An electron on a dipole of charges ±1 at a separation of 15, lowest π state: a two-sided bound from Temple's inequality, and the terms that raise the lower bound

An electron moves around two fixed point charges on the z axis: A, of charge 1, at z = −7.5, and B, of charge −1, at z = 7.5. Its distances are a from A and b from B. E is the lowest level with angular momentum 1 about the z axis. In atomic units, without the constant Coulomb energy between A and B,
  H = −∇²/2 + V, with V = 1/b − 1/a.
The task is to bound E from both sides, without a basis set. Proved bounds are rounded outwards at each step, starting from unrounded values. The window and the final percentages come from the printed energies, and a number after “at most” is rounded up.

The configurations are |a − b| ≤ 15 ≤ a + b. Let c = (a² + b² − 225)/(2ab), the cosine of the angle between the directions to A and B. The lowest state is unique and has no nodes beyond those that its symmetry forces, so it is χ times a function of a and b, where χ = x + iy. As ∇²χ = 0, ∇²(χf) = χΔf, where Δf = ∇²f + 2∇χ·∇f/χ. Then
  |∇a|² = 1, |∇b|² = 1, ∇a·∇b = c, Δa = 4/a, Δb = 4/b.

Let E₁ be the next level among states of this form, or the start of their continuum if there is none. On these states (H − E)(H − E₁) ≥ 0, as no level lies between. For a trial state with mean ⟨H⟩ < E₁ and variance σ² = ⟨H²⟩ − ⟨H⟩², that gives
  ⟨H⟩ − σ²/(E₁ − ⟨H⟩) ≤ E ≤ ⟨H⟩ (Temple's inequality).
E₁ may be replaced by a proved lower bound that is still above ⟨H⟩, but not by a variational estimate, which is too high. So first bound E₁ from below.

Leaving out the nonnegative term 1/b can only lower each level. What is left is K = −∇²/2 − 1/a. This is hydrogen-like, with levels −1/(2n²), and among all states with this angular momentum about the axis there is one with n = 2 below those with n = 3. This proves E₁ ≥ −1/18 ≥ −0.0556.

So use E₁ ≥ −0.0556. Now take ψ = χP exp(−S). For any function g,
  H(χg exp(−S)) = χ(Wg + ∇S·∇g − Δg/2) exp(−S), with W = V + ΔS/2 − |∇S|²/2.
The variance is the mean square of Hψ/ψ − ⟨H⟩, the deviation of the local energy. Each round shows how much of it lies in a few regions, but chooses its term by scanning a fixed list of 17 terms for P and 3 for S. A constant in a denominator is tried at two values, and the better is used. Terms are ranked by the lower bound that they give. The best term, one of the next four, the one with the lowest ⟨H⟩ and a few drawn at random are shortlisted and optimized more thoroughly, and the best of them is kept. A large variational calculation, which is no part of the proof, is done first to set the regions and the constants, to measure gains and to judge when to stop.
The tables below are only computed. Those of the shortlists use unrounded values, and leave out near-ties with the best. For each state that is kept, P is optimized again after S is rounded, and ⟨H⟩ and σ² are enclosed by quadrature with rigorous error bounds.

Start with S = 0.502a − 0.04b and P = 1. The local energy is
  W = 0.004/a + 0.92/b − 0.126802 + 0.02008c,
so its mean and variance follow from those of its terms, which are shown rounded:
  term | mean | covariances with the terms so far
  1/a | 0.24439 | 0.020312
  1/b | 0.0629830 | 0.0002883, 0.000099149
  c | 0.33061 | −0.015123, −0.0036548, 0.16742
Then ⟨H⟩ ≈ −0.061241 and σ² ≤ 1.65×10⁻⁵. Temple's correction is at most 1.65×10⁻⁵/0.00564 ≤ 0.00293, which proves −0.06418 ≤ E ≤ −0.06124.

Round 1. Of four regions, which may overlap, those with the most variance are:
  region | probability | share of σ² | mean deviation there
  a < 2.5 | 10% | 18% | 0.0002
  a > 8 | 11% | 46% | −0.0017
  c < −0.3 | 9% | 36% | −0.0008
With S = αa + βb, some shortlisted terms for P have these values of ∇S·∇g − Δg/2:
  g = b²: −5 + 2βb + 2αbc
  g = b: −2/b + β + αc
  g = ab: −2a/b − 2b/a − c + αb + βa + αac + βbc
  g = a²: −5 + 2αa + 2βac
  g = a(a − b)²: 4a²/b − 14a − 2b²/a + 10b + 4ac − 2bc + 3αa² − 4αab + αb² − 2βa² + 2βab − 2αa²c + 2αabc + 3βa²c − 4βabc + βb²c
With all the parameters optimized again for each shortlisted term:
  term | its coefficient | ⟨H⟩ | σ² | lower bound
  (a − b)/(a + b) in P | −1.6 | −0.061322 | 5.50×10⁻⁶ | −0.06228
  b² in P | no gain (meaning under about 1% of what is left to gain)
  b in P | no gain
  ab in P | 0.0037 | −0.061319 | 5.10×10⁻⁶ | −0.06221
  a² in P | no gain
  (a − b)³ in S | −0.000044 | −0.061299 | 7.40×10⁻⁶ | −0.06260
  a(a − b)² in P | 0.000059 | −0.061259 | 1.42×10⁻⁵ | −0.06377
Keep ab in P, although (a − b)/(a + b) in P gives a lower ⟨H⟩. Rounded, S = 0.55a − 0.03b and P = 1 + 0.0037ab.
Then ⟨H⟩ ≈ −0.0613188 and σ² ≤ 5.11×10⁻⁶. Temple's correction is at most 5.11×10⁻⁶/0.00571 ≤ 8.95×10⁻⁴, which proves −0.062214 ≤ E ≤ −0.061318.

Round 2. Of four regions, which may overlap, those with the most variance are:
  region | probability | share of σ² | mean deviation there
  a < 2.5 | 10% | 13% | −0.0004
  a > 8 | 11% | 55% | −0.0024
  c < −0.3 | 9% | 26% | −0.0003
With S = αa + βb, some shortlisted terms for P have these values of ∇S·∇g − Δg/2:
  g = (a − b)⁶: −12(a − b)⁵/a + 12(a − b)⁵/b + 30(a − b)⁴(c − 1) + 6α(1 − c)(a − b)⁵ + 6β(a − b)⁵(c − 1)
  g = a: −2/a + α + βc
  g = (a + b)²: −4(a + b)/a − 4(a + b)/b − 2(1 + c) + 2α(1 + c)(a + b) + 2β(1 + c)(a + b)
  g = 1/(50 + a + b): 2/(a(50 + a + b)²) + 2/(b(50 + a + b)²) − α(1 + c)/(50 + a + b)² − β(1 + c)/(50 + a + b)² − 2(1 + c)/(50 + a + b)³
  g = 1/(30 + b)²: 4/(b(30 + b)³) − 2β/(30 + b)³ − 2αc/(30 + b)³ − 3/(30 + b)⁴
With all the parameters optimized again for each shortlisted term:
  term | its coefficient | ⟨H⟩ | σ² | lower bound
  (a − b)⁶ in P | −0.0000000015 | −0.0613240 | 4.74×10⁻⁶ | −0.062153
  a in P | −0.053 | −0.0613601 | 7.15×10⁻⁷ | −0.061484
  (a + b)² in P | −0.00061 | −0.0613302 | 3.80×10⁻⁶ | −0.061993
  b in P | −0.031 | −0.0613583 | 1.32×10⁻⁶ | −0.061587
  1/(50 + a + b) in P | −320 | −0.0613531 | 1.81×10⁻⁶ | −0.061668
  1/(30 + b)² in P | −3500 | −0.0613346 | 3.70×10⁻⁶ | −0.061980
Keep a in P. Rounded, S = 0.53a − 0.022b and P = 1 + 0.00556ab − 0.053a.
Then ⟨H⟩ ≈ −0.0613597 and σ² ≤ 7.31×10⁻⁷. Temple's correction is at most 7.31×10⁻⁷/0.00575 ≤ 1.28×10⁻⁴, which proves −0.061488 ≤ E ≤ −0.061359.

Round 3. Of four regions, which may overlap, those with the most variance are:
  region | probability | share of σ² | mean deviation there
  a < 2.5 | 10% | 11% | within ±0.000005
  a > 8 | 13% | 52% | 0.0005
  c < −0.3 | 9% | 23% | 0.0005
With S = αa + βb, some shortlisted terms for P have these values of ∇S·∇g − Δg/2:
  g = (a − b)²: −4(a − b)/a + 4(a − b)/b + 2(c − 1) + 2α(1 − c)(a − b) + 2β(a − b)(c − 1)
  g = (a + b)³: −6(a + b)²/a − 6(a + b)²/b − 6(1 + c)(a + b) + 3α(1 + c)(a + b)² + 3β(1 + c)(a + b)²
With all the parameters optimized again for each shortlisted term:
  term | its coefficient | ⟨H⟩ | σ² | lower bound
  (a − b)/(a + b) in P | −0.37 | −0.06136252 | 4.22×10⁻⁷ | −0.0614357
  (a − b)² in P | −0.00059 | −0.06136292 | 2.65×10⁻⁷ | −0.0614088
  (a + b)³ in P | −0.0000081 | −0.06136418 | 6.21×10⁻⁸ | −0.0613750
  (a − b)² in S | 0.00063 | −0.06136362 | 1.84×10⁻⁷ | −0.0613955
  a² in P | −0.00072 | −0.06136266 | 3.22×10⁻⁷ | −0.0614185
Keep (a + b)³ in P. Rounded, S = 0.49a − 0.0306b and P = 1 + 0.00476ab − 0.0747a − 0.0000081(a + b)³.
Then ⟨H⟩ ≈ −0.06136418 and σ² ≤ 6.28×10⁻⁸. Temple's correction is at most 6.28×10⁻⁸/0.00576 ≤ 1.10×10⁻⁵, which proves −0.0613752 ≤ E ≤ −0.0613641.
In one more round, the best term closes less than a fifth of the gap from the last table's best bound to the large calculation's E, so stop here.

The window is 1.1×10⁻⁵ wide, at most 1.9×10⁻⁴ of the binding energy below the continuum for this symmetry at 0. The large variational calculation gives E ≈ −0.0613646 and E₁ ≤ −0.0108 (computed). So 95% of the window lies below E, and a better bound on E₁ could cut Temple's correction by at most 89%.